Testing whether energies add for a linear rotor in an axial field

(a) A linear rotor has H = L² + V with V = −cos θ + 6 cos³θ, in units of its rotational constant. E₀ is its lowest energy. The ground state has no node, so work among functions of θ alone. Here ∇²ψ = ψ″ + ψ′ cot θ, with weight sin θ. With c = cos θ ∈ [−1, 1], V = 6c³ − c. Let e₁ and e₂ be the corresponding energies with V replaced by V₁ = 6c³ and by V₂ = −c. Prove or refute the claim E₀ ≥ e₁ + e₂.
(b) As in (a), with V = −2 cos θ + 6 cos³θ (which becomes 6c³ − 2c) and V₂ = −2c.
(c) As in (a), with V = −6 cos θ + 6 cos³θ (which becomes 6c³ − 6c) and V₂ = −6c.

Bounds are rounded outwards (lower ones down, upper ones up). Percentages and bounds on e₁ + e₂ come from the rounded numbers as printed.

(a) Adding the two Hamiltonians counts the kinetic energy twice, so the claim is not automatic. For real W(θ), integrating ‖ψ′ + Wψ‖² by parts gives H = A†A + U, with A = d/dθ + W and U = V + div W − W², where div W = W′ + W cot θ. As A†A ≥ 0, H ≥ inf U, and a number lies under U if the difference can be written with no negative term.

For V₁. Take ψ = 1 − 2c + 3c²/2, so that ψ′ = (2 − 3c) sin θ. Averaging over the normalized measure, ⟨cⁿ⁺²⟩/⟨cⁿ⟩ = (n + 1)/(n + 3) and odd moments vanish, so ⟨c²⟩ = 1/3, ⟨c⁴⟩ = 1/5 and ⟨c⁶⟩ = 1/7. Then
  norm = ⟨9c⁴/4 − 6c³ + 7c² − 4c + 1⟩ = 9/20 + 7/3 + 1 = 227/60
  kinetic = ⟨−9c⁴ + 12c³ + 5c² − 12c + 4⟩ = −9/5 + 5/3 + 4 = 58/15
  potential = ⟨27c⁷/2 − 36c⁶ + 42c⁵ − 24c⁴ + 6c³⟩ = −36/7 − 24/5 = −348/35
and e₁ ≤ (58/15 − 348/35)/(227/60) = −2552/1589 < −1.606.

For V₂. Take ψ = 1 + c/2, so that ψ′ = −(1/2) sin θ. Averaging over the normalized measure, ⟨cⁿ⁺²⟩/⟨cⁿ⟩ = (n + 1)/(n + 3) and odd moments vanish, so ⟨c²⟩ = 1/3. Then
  norm = ⟨c²/4 + c + 1⟩ = 1/12 + 1 = 13/12
  kinetic = ⟨−c²/4 + 1/4⟩ = −1/12 + 1/4 = 1/6
  potential = ⟨−c³/4 − c² − c⟩ = −1/3
and e₂ ≤ (1/6 − 1/3)/(13/12) = −2/13 < −0.153.

For V. With W = ac sin θ, U = a²c⁴ + 6c³ + (3a − a²)c² − c − a, and inf U is largest near a = 1.64. For W = (49c/30) sin θ,
  div W = 49c²/10 − 49/30 and W² = 2401c²/900 − 2401c⁴/900
  U = 2401c⁴/900 + 6c³ + 2009c²/900 − c − 49/30
  U + 26/15 = 2401c⁴/900 + 6c³ + 2009c²/900 − c + 1/10 = (c + 1)[(c − 1/6)²(2401c/900 + 387961/108000) + (2517/4000)(c + 1/54)²] ≥ 0
so E₀ ≥ −26/15 > −1.734.

So e₁ + e₂ ≤ −1.759 < −1.734 ≤ E₀, and the claim is true here. Numerically (uncertified) e₁ ≈ −1.7428, e₂ ≈ −0.1577 and E₀ ≈ −1.0781, so the sum is off by 21% of the zero-point energy (3.92).

(b) For V₁. Take ψ = 1 − 7c/6, so that ψ′ = (7/6) sin θ. Averaging over the normalized measure, ⟨cⁿ⁺²⟩/⟨cⁿ⟩ = (n + 1)/(n + 3) and odd moments vanish, so ⟨c²⟩ = 1/3 and ⟨c⁴⟩ = 1/5. Then
  norm = ⟨49c²/36 − 7c/3 + 1⟩ = 49/108 + 1 = 157/108
  kinetic = ⟨−49c²/36 + 49/36⟩ = −49/108 + 49/36 = 49/54
  potential = ⟨49c⁵/6 − 14c⁴ + 6c³⟩ = −14/5
and e₁ ≤ (49/54 − 14/5)/(157/108) = −1022/785 < −1.30.

For V₂. Take ψ = 1 + c, so that ψ′ = −sin θ. Averaging over the normalized measure, ⟨cⁿ⁺²⟩/⟨cⁿ⟩ = (n + 1)/(n + 3) and odd moments vanish, so ⟨c²⟩ = 1/3. Then
  norm = ⟨c² + 2c + 1⟩ = 1/3 + 1 = 4/3
  kinetic = ⟨−c² + 1⟩ = −1/3 + 1 = 2/3
  potential = ⟨−2c³ − 4c² − 2c⟩ = −4/3
and e₂ ≤ (2/3 − 4/3)/(4/3) = −1/2 = −0.5.

For V. With W = ac² sin θ, U = a²c⁶ − a²c⁴ + (4a + 6)c³ − (2a + 2)c, and inf U is largest near a = −1.69. For W = −2c² sin θ,
  div W = 4c − 8c³ and W² = 4c⁴ − 4c⁶
  U = 4c⁶ − 4c⁴ − 2c³ + 2c
  U + 681/512 = 4c⁶ − 4c⁴ − 2c³ + 2c + 681/512 = (c + 3/4)²[4c²(c − 3/4)² + (1 − c)(9/4 − c/2) + 11/96] + 41c²/192 ≥ 0
so E₀ ≥ −681/512 > −1.34.

So e₁ + e₂ ≤ −1.80 < −1.34 ≤ E₀, and the claim is true here. Numerically (uncertified) e₁ ≈ −1.743, e₂ ≈ −0.557 and E₀ ≈ −0.509, so the sum is off by 51% of the zero-point energy (3.49).

(c) For V₁. Take ψ = 1 − c, so that ψ′ = sin θ. Averaging over the normalized measure, ⟨cⁿ⁺²⟩/⟨cⁿ⟩ = (n + 1)/(n + 3) and odd moments vanish, so ⟨c²⟩ = 1/3 and ⟨c⁴⟩ = 1/5. Then
  norm = ⟨c² − 2c + 1⟩ = 1/3 + 1 = 4/3
  kinetic = ⟨−c² + 1⟩ = −1/3 + 1 = 2/3
  potential = ⟨6c⁵ − 12c⁴ + 6c³⟩ = −12/5
and e₁ ≤ (2/3 − 12/5)/(4/3) = −13/10 = −1.3.

For V₂. Take ψ = 1 + c, so that ψ′ = −sin θ. Averaging over the normalized measure, ⟨cⁿ⁺²⟩/⟨cⁿ⟩ = (n + 1)/(n + 3) and odd moments vanish, so ⟨c²⟩ = 1/3. Then
  norm = ⟨c² + 2c + 1⟩ = 1/3 + 1 = 4/3
  kinetic = ⟨−c² + 1⟩ = −1/3 + 1 = 2/3
  potential = ⟨−6c³ − 12c² − 6c⟩ = −4
and e₂ ≤ (2/3 − 4)/(4/3) = −5/2 = −2.5.

For V. With W = a sin θ, U = 6c³ + a²c² + (2a − 6)c − a², and inf U is largest near a = 0.643. For W = sin θ,
  div W = 2c and W² = 1 − c²
  U = 6c³ + c² − 4c − 1
  U + 17/8 = 6c³ + c² − 4c + 9/8 = 6(c − 5/12)²(c + 1) + (1/12 − c/24) ≥ 0
so E₀ ≥ −17/8 > −2.13.

So e₁ + e₂ ≤ −3.80 < −2.13 ≤ E₀, and the claim is true here. Numerically (uncertified) e₁ ≈ −1.743, e₂ ≈ −3.060 and E₀ ≈ −0.772, so the sum is off by 262% of the zero-point energy (1.54).